Classical Heisenberg spins on the chain, with J₁, J₂, J₄, J₅ and J₆

The infinite chain has a site at every integer x, and R is the distance between two sites. Each site has a classical unit vector S in three dimensions, and H = Σ J Sᵢ·Sⱼ, counting each pair once, with couplings labelled by symmetry class.

class | R² | example | pairs per site
1 | 1 | 0 to 1 | 1
2 | 4 | 0 to 2 | 1
4 | 16 | −3 to 1 | 1
5 | 25 | −4 to 1 | 1
6 | 36 | −4 to 2 | 1

Bound the ground-state energy per site, E₀, for (J₁, J₂, J₄, J₅, J₆) = (4, 1, 3, −2, −3), (−8, 1, 1, 1, 1), (6, 6, −3, 2, −5) and (−10, 1, −1, 1, 1).

Decimal bounds are rounded outwards (lower ones down, upper ones up). The field that saturates the spins is rounded up, and gaps come from the printed bounds.

The Luttinger–Tisza method relaxes |S| = 1 on every site to ⟨|S|²⟩ = 1 on average. The energy is then a quadratic form in Fourier modes, so E₀ ≥ min λ(k), where λ is Λ = ½ Σ J e^(ik·r), summed over the separations r. Here k·r = ux.
Λ = J₁ cos u + J₂ cos 2u + J₄ cos 4u + J₅ cos 5u + J₆ cos 6u

Symmetric points of the zone give:
k₁ = 0°: J₁ + J₂ + J₄ + J₅ + J₆
k₂ = 180°: J₂ + J₄ + J₆ − J₁ − J₅

For (4, 1, 3, −2, −3), in terms of each class's mean C = ⟨Sᵢ·Sⱼ⟩, the energy per site is E = 4C₁ + C₂ + 3C₄ − 2C₅ − 3C₆ ≥ −13. A squared sum of the spins a, b, c, … of a cluster is never negative, and averaging it over the cluster's symmetry images constrains these means. Brackets give the classes of its pairs. Elaborate squares can do better than simple ones, but are listed only where they match the best bound from λ.
On the straight row a at −4, b at 0, c at 2 [bc in class 2; ab in 4; ac in 6], ⟨|2a + b − c|²⟩ = 6 − 2C₂ + 4C₄ − 4C₆, so L₁ = 3 − C₂ + 2C₄ − 2C₆ ≥ 0.
On the straight row a at 0, b at 1, c at 2 [ab, bc in 1; ac in 2], L₂ = ⟨|a + b + c|²⟩ = 3 + 4C₁ + 2C₂ ≥ 0.
On the straight row a at −3, b at 0, c at 1, d at 3 [bc in 1; cd in 2; ab, bd in a further class 3, with R² = 9; ac in 4; ad in 6], ⟨|a + b + c − d|²⟩ = 4 + 2C₁ − 2C₂ + 2C₄ − 2C₆, so L₃ = 2 + C₁ − C₂ + C₄ − C₆ ≥ 0.
On the straight row −5, 0, 1 [bc in 1; ab in 5; ac in 6], L₄ = ⟨|b + c − a|²⟩ = 3 + 2C₁ − 2C₅ − 2C₆ ≥ 0.
On the straight row a at −2, b at 0, c at 2, d at 4 [ab, bc, cd in 2; ac, bd in 4; ad in 6], ⟨|a + b + c + d|²⟩ = 4 + 6C₂ + 4C₄ + 2C₆, so L₅ = 2 + 3C₂ + 2C₄ + C₆ ≥ 0. So E + 193/24 = (1/4)L₁ + (5/24)L₂ + (7/6)L₃ + L₄ + (2/3)L₅ ≥ 0.
In floating point, λ = 3, −1 at the symmetric points. Along k = q, with t = cos q, λ = −96t⁶ − 32t⁵ + 168t⁴ + 40t³ − 76t² − 6t + 5, which is least at t = −0.6365. The least found is −7.7520, at k = 129.5°. A grid of N steps along each reciprocal period misses at most B(2π/N)²/8, where B sums bounds on Λ's second derivatives in those phases. With B = 214, the grids N = 8, 64, 8192 (refined only where needed, in interval arithmetic) have the least λ = −7.2426, −7.7516, −7.7520, and so prove E₀ ≥ −23.8, −8.01, −7.7521.
Coplanar spins at azimuth k·r on the site at r, with k = 129.5°, all at polar angle 90° (as whenever none is given), have C = (−0.6361, −0.1908, −0.9272, 0.3007, 0.5446) and E ≤ −7.7520. So −7.7521 ≤ E₀ ≤ −7.7520. Relative to the size of the upper bound, the gaps were 68% (bonds), 3.7% (squares) and 0.0013% (Luttinger–Tisza, all from the grid and rounding). The lower bound used only ⟨|S|²⟩ = 1, so it holds for every mode. The uniform mode has eigenvalue 3, so at magnetization M, E ≥ −7.7521 + 10.7521M², and a field h ≥ 21.51, which adds −hM, saturates the spins.

For (−8, 1, 1, 1, 1), E = −8C₁ + C₂ + C₄ + C₅ + C₆ ≥ −12.
On the straight row −2, 0, 2 [ab, bc in 2; ac in 4], L₆ = ⟨|a − b + c|²⟩ = 3 − 4C₂ + 2C₄ ≥ 0.
On the sites of L₂, ⟨|2b − a − c|²⟩ = 6 − 8C₁ + 2C₂, so L₇ = 3 − 4C₁ + C₂ ≥ 0.
On the sites of L₁, ⟨|2a + b + c|²⟩ = 6 + 2C₂ + 4C₄ + 4C₆, so L₈ = 3 + C₂ + 2C₄ + 2C₆ ≥ 0.
On the sites of L₄, ⟨|2a + b + c|²⟩ = 6 + 2C₁ + 4C₅ + 4C₆, so L₉ = 3 + C₁ + 2C₅ + 2C₆ ≥ 0. So E + 172/19 = (6/19)L₆ + (79/38)L₇ + (7/38)L₈ + (6/19)L₉ + (7/19)(1 + C₅) ≥ 0.
Here λ = −4, 10 at the symmetric points. Along k = q, with t = cos q, λ = 32t⁶ + 16t⁵ − 40t⁴ − 20t³ + 12t² − 3t − 1, which is least at t = 0.8395. The least found is −8.8888, at k = 32.9°. With B = 89, the grids N = 8, 64, 8192 have the least λ = −7.3640, −8.8808, −8.8888, and so prove E₀ ≥ −14.3, −8.989, −8.8889.
Coplanar spins with k = 32.9° have C = (0.83962, 0.40992, −0.66393, −0.96363, −0.95424) and E ≤ −8.8888. So −8.8889 ≤ E₀ ≤ −8.8888. The gaps were 35% (bonds), 1.8% (squares) and 0.0011% (Luttinger–Tisza, all from the grid and rounding).

For (6, 6, −3, 2, −5), E = 6C₁ + 6C₂ − 3C₄ + 2C₅ − 5C₆ ≥ −22.
On the sites of L₁, L₁₀ = ⟨|b + c − a|²⟩ = 3 + 2C₂ − 2C₄ − 2C₆ ≥ 0.
On the sites of L₃, ⟨|b + c + d − a|²⟩ = 4 + 2C₁ + 2C₂ − 2C₄ − 2C₆, so L₁₁ = 2 + C₁ + C₂ − C₄ − C₆ ≥ 0.
On the sites of L₄, ⟨|2a + b − c|²⟩ = 6 − 2C₁ + 4C₅ − 4C₆, so L₁₂ = 3 − C₁ + 2C₅ − 2C₆ ≥ 0. So E + 25/2 = (3/2)L₂ + L₁₀ + L₁₁ + L₁₂ ≥ 0.
Here λ = 6, −10 at the symmetric points. Along k = q, with t = cos q, λ = −160t⁶ + 32t⁵ + 216t⁴ − 40t³ − 54t² + 16t − 4, which is least at t = −0.3942. The least found is −11.9374, at k = 113.2°. With B = 308, the grids N = 8, 64, 8192 have the least λ = −10, −11.9220, −11.9374, and so prove E₀ ≥ −33.8, −12.30, −11.9375.
Coplanar spins with k = 113.2° have C = (−0.39394, −0.68962, −0.04885, −0.89879, 0.75700) and E ≤ −11.9373. So −11.9375 ≤ E₀ ≤ −11.9373. The gaps were 84% (bonds), 4.7% (squares) and 0.0017% (Luttinger–Tisza, all from the grid and rounding).

For (−10, 1, −1, 1, 1), E = −10C₁ + C₂ − C₄ + C₅ + C₆ ≥ −14.
On the straight row a at −4, b at 0, c at 1, d at 2 [bc, cd in 1; bd in 2; ab in 4; ac in 5; ad in 6], L₁₃ = ⟨|a − 2b + c + d|²⟩ = 7 − 2C₁ − 4C₂ − 4C₄ + 2C₅ + 2C₆ ≥ 0.
On the sites of L₄, ⟨|a − b + 2c|²⟩ = 6 − 4C₁ − 2C₅ + 4C₆, so L₁₄ = 3 − 2C₁ − C₅ + 2C₆ ≥ 0.
On the straight row a at −2, b at 0, c at 1, d at 2, e at 3 [bc, cd, de in 1; ab, bd, ce in 2; ac, be in 3; ad in 4; ae in 5], L₁₅ = ⟨|a − b + c − d + e|²⟩ = 5 − 6C₁ + 2C₂ − 2C₄ + 2C₅ ≥ 0. So E + 265/27 = (8/27)L₆ + (4/3)L₇ + (5/54)L₁₃ + (11/27)L₁₄ + (11/18)L₁₅ ≥ 0.
Here λ = −8, 10 at the symmetric points. Along k = q, with t = cos q, λ = 32t⁶ + 16t⁵ − 56t⁴ − 20t³ + 28t² − 5t − 3, which is least at t = 0.9024. The least found is −9.6884, at k = 25.5°. With B = 91, the grids N = 8, 64, 8192 have the least λ = −8, −9.6348, −9.6884, and so prove E₀ ≥ −15.1, −9.745, −9.6885.
Coplanar spins with k = 25.5° have C = (0.902585, 0.629320, −0.207912, −0.608761, −0.891007) and E ≤ −9.6883. So −9.6885 ≤ E₀ ≤ −9.6883. The gaps were 45% (bonds), 1.3% (squares) and 0.0021% (Luttinger–Tisza, all from the grid and rounding).